Testing a trial state with one node for a quartic single well

A particle on the line has H = −d²/dx² + V with V = 9x⁴ − x (ħ²/2m = 1). E₀ < E₁ < … are its levels. The state ψ = xφ with φ = e^(−3x²/2) has as many nodes as the eigenfunction of E₁, and mean energy C. Prove or refute the claim E₁ ≤ C.

Bounds are rounded outwards (lower ones down, upper ones up). Gaps and percentages come from the rounded numbers as printed.

The variational principle covers the trial state only if it is orthogonal to the exact lowest state. Here ψ′/φ = 1 − 3x². Averaging over the normalized φ², x is Gaussian with mean 0 and variance 1/6, so ⟨x²⟩ = 1/6, ⟨x³⟩ = 0, ⟨x⁴⟩ = 1/12 and ⟨x⁶⟩ = 5/72. Then
  norm = ⟨x²⟩ = 1/6
  kinetic = ⟨9x⁴ − 6x² + 1⟩ = 3/4 − 1 + 1 = 3/4
  potential = ⟨9x⁶ − x³⟩ = 5/8
so C = (3/4 + 5/8)/(1/6) = 33/4 = 8.25.

Let ξ = P exp(−∫W dx) have one node. States that vanish at ξ's node form a subspace of codimension one, on which Barta's argument works on each side, so E₁ ≥ inf U with U = Hξ/ξ = V + W′ − W² + (2WP′ − P″)/P. W is chosen to cancel the pole, and primes mean d/dx. Take P = x − 1/15 and W = 8x/3 − 8/45. Then
  2WP′ − P″ = 16x/3 − 16/45 = (16/3)(x − 1/15)
  V + W′ − W² = 9x⁴ − 64x²/9 − 7x/135 + 5336/2025
  U = 9x⁴ − 64x²/9 − 7x/135 + 16136/2025
  U − 13/2 = 9x⁴ − 64x²/9 − 7x/135 + 5947/4050 = 9(x² − 2/5)² + (4/45)(x − 7/24)² + 1/48 ≥ 0
so E₁ ≥ 13/2 = 6.5.

A second Ritz value is always an upper bound. Take φ = e^(−7x²/4) and the orthogonal χ = xφ. Matrix elements are taken as (g, Hh) = ∫(g′h′ + Vgh). Averaging over the normalized φ², x is Gaussian with mean 0 and variance 1/7, so ⟨x⟩ = 0, ⟨x²⟩ = 1/7, ⟨x³⟩ = 0, ⟨x⁴⟩ = 3/49, ⟨x⁵⟩ = 0 and ⟨x⁶⟩ = 15/343. Then
  (φ, Hφ) = ⟨9x⁴ + 49x²/4 − x⟩ = 27/49 + 7/4 = 451/196
  (φ, Hχ) = ⟨9x⁵ + 49x³/4 − x² − 7x/2⟩ = −1/7
  (χ, Hχ) = ⟨9x⁶ + 49x⁴/4 − x³ − 7x² + 1⟩ = 135/343 + 3/4 − 1 + 1 = 1569/1372
  ‖χ‖² = ⟨x²⟩ = 1/7
The Ritz values solve (E − 451/196)(E − 1569/196) = 1/7, so E₀ ≤ 505/98 − √((559/196)² + 1/7) < 2.28 and E₁ ≤ 505/98 + √((559/196)² + 1/7) < 8.04. That is less than C, so the claim is true here.

So 6.50 ≤ E₁ ≤ 8.04, a gap of 27% of the spacing E₁ − E₀ (5.72). Numerically (uncertified) E₁ ≈ 7.900. On the same scale the lower bound misses it by 24%, and the upper by 2.4%.